Closed walks for free fermions on a graph of eight sites and nine bonds

Each site has one fermion mode, and the number of particles is free. Enclose the lowest eigenvalue E₀ of
  (a) H = (−3c₁†c₂ − 3c₂†c₃ − 3c₂†c₄ − c₃†c₄ − 3c₄†c₅ − c₅†c₆ − 3c₅†c₇ − 3c₆†c₇ − 3c₇†c₈ + h.c.) + 2c₂†c₂ + 2c₄†c₄ + 2c₅†c₅ + 2c₇†c₇
  (b) H = (−2c₁†c₂ − c₂†c₃ − c₂†c₄ − c₃†c₄ − 2c₄†c₅ − c₅†c₆ − c₅†c₇ − c₆†c₇ − 2c₇†c₈ + h.c.)
  (c) H = (−c₁†c₂ − c₂†c₃ − c₂†c₄ − c₃†c₄ − c₄†c₅ − c₅†c₆ − c₅†c₇ − c₆†c₇ − c₇†c₈ + h.c.) + 2c₁†c₁ + 2c₂†c₂ + c₃†c₃ + 2c₄†c₄ + 2c₅†c₅ + c₆†c₆ + 2c₇†c₇ + 2c₈†c₈

Bounds, including intermediate ones, are rounded outwards (lower ones down, upper ones up). Percentages come from the rounded numbers as printed.

(a) Let T be the one-particle matrix. Filling its negative levels gives E₀ = (tr T − S)/2, with S = tr |T|. S is bounded through the traces of powers of T, which are sums over closed walks. Here tr T = 8. Applied to each site's unit vector, T, T² and T³ give
  site 1 (and 8, in another order): (0, −3, 0, 0, 0, 0, 0, 0), (9, −6, 9, 9, 0, 0, 0, 0), (18, −93, 9, 27, −27, 0, 0, 0)
  site 2 (and 7): (−3, 2, −3, −3, 0, 0, 0, 0), (−6, 31, −3, −9, 9, 0, 0, 0), (−93, 116, −84, −135, 45, −9, −27, 0)
  site 3 (and 6): (0, −3, 0, −1, 0, 0, 0, 0), (9, −3, 10, 7, 3, 0, 0, 0), (9, −84, 2, 4, −15, −3, −9, 0)
  site 4 (and 5): (0, −3, −1, 2, −3, 0, 0, 0), (9, −9, 7, 23, −12, 3, 9, 0), (27, −135, 4, 102, −123, −15, 45, −27)
Their squared norms add up to tr T² = 2·9 + 2·31 + 2·10 + 2·23 = 146, tr T⁴ = 2·279 + 2·1168 + 2·248 + 2·974 = 5338 and tr T⁶ = 2·10512 + 2·50221 + 2·7472 + 2·47482 = 231374. By Hölder's inequality, √((tr T²)³/tr T⁴) ≤ S ≤ √(n tr T²) for n sites. That is √(146³/5338) ≤ S ≤ √(8·146), or 24.1457 ≤ S ≤ 34.1761.

By the rows' sums of absolute values, every level has a size x between 0 and 11. Sum over the levels a polynomial that is nonnegative there, and whose only odd power is x:
  (x − 4)²(11 − x)(x + 19) = −x⁴ + 257x² − 1800x + 3344, so S ≤ (−5338 + 257·146 + 3344·8)/1800 = 7367/225 ≤ 32.7423
  (x² − 9x + 16)²(x² + 18x + 97) = x⁶ − 114x⁴ + 6033x² − 23328x + 24832, so S ≤ (231374 − 114·5338 + 6033·146 + 24832·8)/23328 ≤ 30.1062
Finally, E₀ = (8 − S)/2.

Hence −11.0531 ≤ E₀ ≤ −8.0728, a gap of 25% of the upper bound's depth below the spectrum's mean (at 4). Numerically (uncertified) E₀ ≈ −9.6498, so the upper bound has 53% of the slack.

(b) Here tr T = 0. Applied to each site's unit vector, T, T² and T³ give
  site 1 (and 8): (0, −2, 0, 0, 0, 0, 0, 0), (4, 0, 2, 2, 0, 0, 0, 0), (0, −12, −2, −2, −4, 0, 0, 0)
  site 2 (and 7): (−2, 0, −1, −1, 0, 0, 0, 0), (0, 6, 1, 1, 2, 0, 0, 0), (−12, −2, −7, −11, −2, −2, −2, 0)
  site 3 (and 6): (0, −1, 0, −1, 0, 0, 0, 0), (2, 1, 2, 1, 2, 0, 0, 0), (−2, −7, −2, −7, −2, −2, −2, 0)
  site 4 (and 5): (0, −1, −1, 0, −2, 0, 0, 0), (2, 1, 1, 6, 0, 2, 2, 0), (−2, −11, −7, −2, −16, −2, −2, −4)
So tr T² = 2·4 + 2·6 + 2·2 + 2·6 = 36, tr T⁴ = 2·24 + 2·42 + 2·14 + 2·50 = 260 and tr T⁶ = 2·168 + 2·330 + 2·118 + 2·458 = 2148. By Hölder's inequality, √(36³/260) ≤ S ≤ √(8·36), or 13.3957 ≤ S ≤ 16.9706.

Now x ≤ 4:
  (x − 2)²(4 − x)(x + 8) = −x⁴ + 44x² − 144x + 128, so S ≤ (−260 + 44·36 + 128·8)/144 = 587/36 ≤ 16.3056
  (x² − 4x + 3)²(x² + 8x + 19) = x⁶ − 23x⁴ + 235x² − 384x + 171, so S ≤ (2148 − 23·260 + 235·36 + 171·8)/384 = 1499/96 ≤ 15.6146
  x(2x − 5)²(4 − x)(36x² + 324x + 845) = −144x⁶ + 4504x⁴ − 56325x² + 84500x, so S ≥ (144·2148 − 4504·260 + 56325·36)/84500 ≥ 13.7984
Finally, E₀ = −S/2.

Hence −7.8073 ≤ E₀ ≤ −6.8992, a gap of 13% of the upper bound's depth below the spectrum's mean (at 0). Numerically E₀ ≈ −7.4424, so the upper bound has 60% of the slack.

(c) Here tr T = 14. Applied to each site's unit vector, T, T² and T³ give
  site 1 (and 8): (2, −1, 0, 0, 0, 0, 0, 0), (5, −4, 1, 1, 0, 0, 0, 0), (14, −15, 4, 5, −1, 0, 0, 0)
  site 2 (and 7): (−1, 2, −1, −1, 0, 0, 0, 0), (−4, 7, −2, −3, 1, 0, 0, 0), (−15, 23, −6, −12, 5, −1, −1, 0)
  site 3 (and 6): (0, −1, 1, −1, 0, 0, 0, 0), (1, −2, 3, −2, 1, 0, 0, 0), (4, −6, 7, −6, 4, −1, −1, 0)
  site 4 (and 5): (0, −1, −1, 2, −1, 0, 0, 0), (1, −3, −2, 7, −4, 1, 1, 0), (5, −12, −6, 23, −17, 4, 5, −1)
So tr T² = 2·5 + 2·7 + 2·3 + 2·7 = 44, tr T⁴ = 2·43 + 2·79 + 2·19 + 2·81 = 444 and tr T⁶ = 2·463 + 2·961 + 2·155 + 2·1065 = 5288. By Hölder's inequality, √(44³/444) ≤ S ≤ √(8·44), or 13.8512 ≤ S ≤ 18.7617.

Now x ≤ 5:
  (x − 2)²(5 − x)(x + 9) = −x⁴ + 57x² − 196x + 180, so S ≤ (−444 + 57·44 + 180·8)/196 = 876/49 ≤ 17.8776
  (x² − 5x + 5)²(x² + 10x + 30) = x⁶ − 35x⁴ + 575x² − 1250x + 750, so S ≤ (5288 − 35·444 + 575·44 + 750·8)/1250 = 16.8384
  x(x − 3)²(5 − x)(11x² + 121x + 384) = −11x⁶ + 518x⁴ − 9531x² + 17280x, so S ≥ (11·5288 − 518·444 + 9531·44)/17280 ≥ 14.3252
Finally, E₀ = (14 − S)/2.

Hence −1.4192 ≤ E₀ ≤ −0.1626, a gap of 18% of the upper bound's depth below the spectrum's mean (at 7). Numerically E₀ ≈ −1.1565, so the upper bound has 79% of the slack.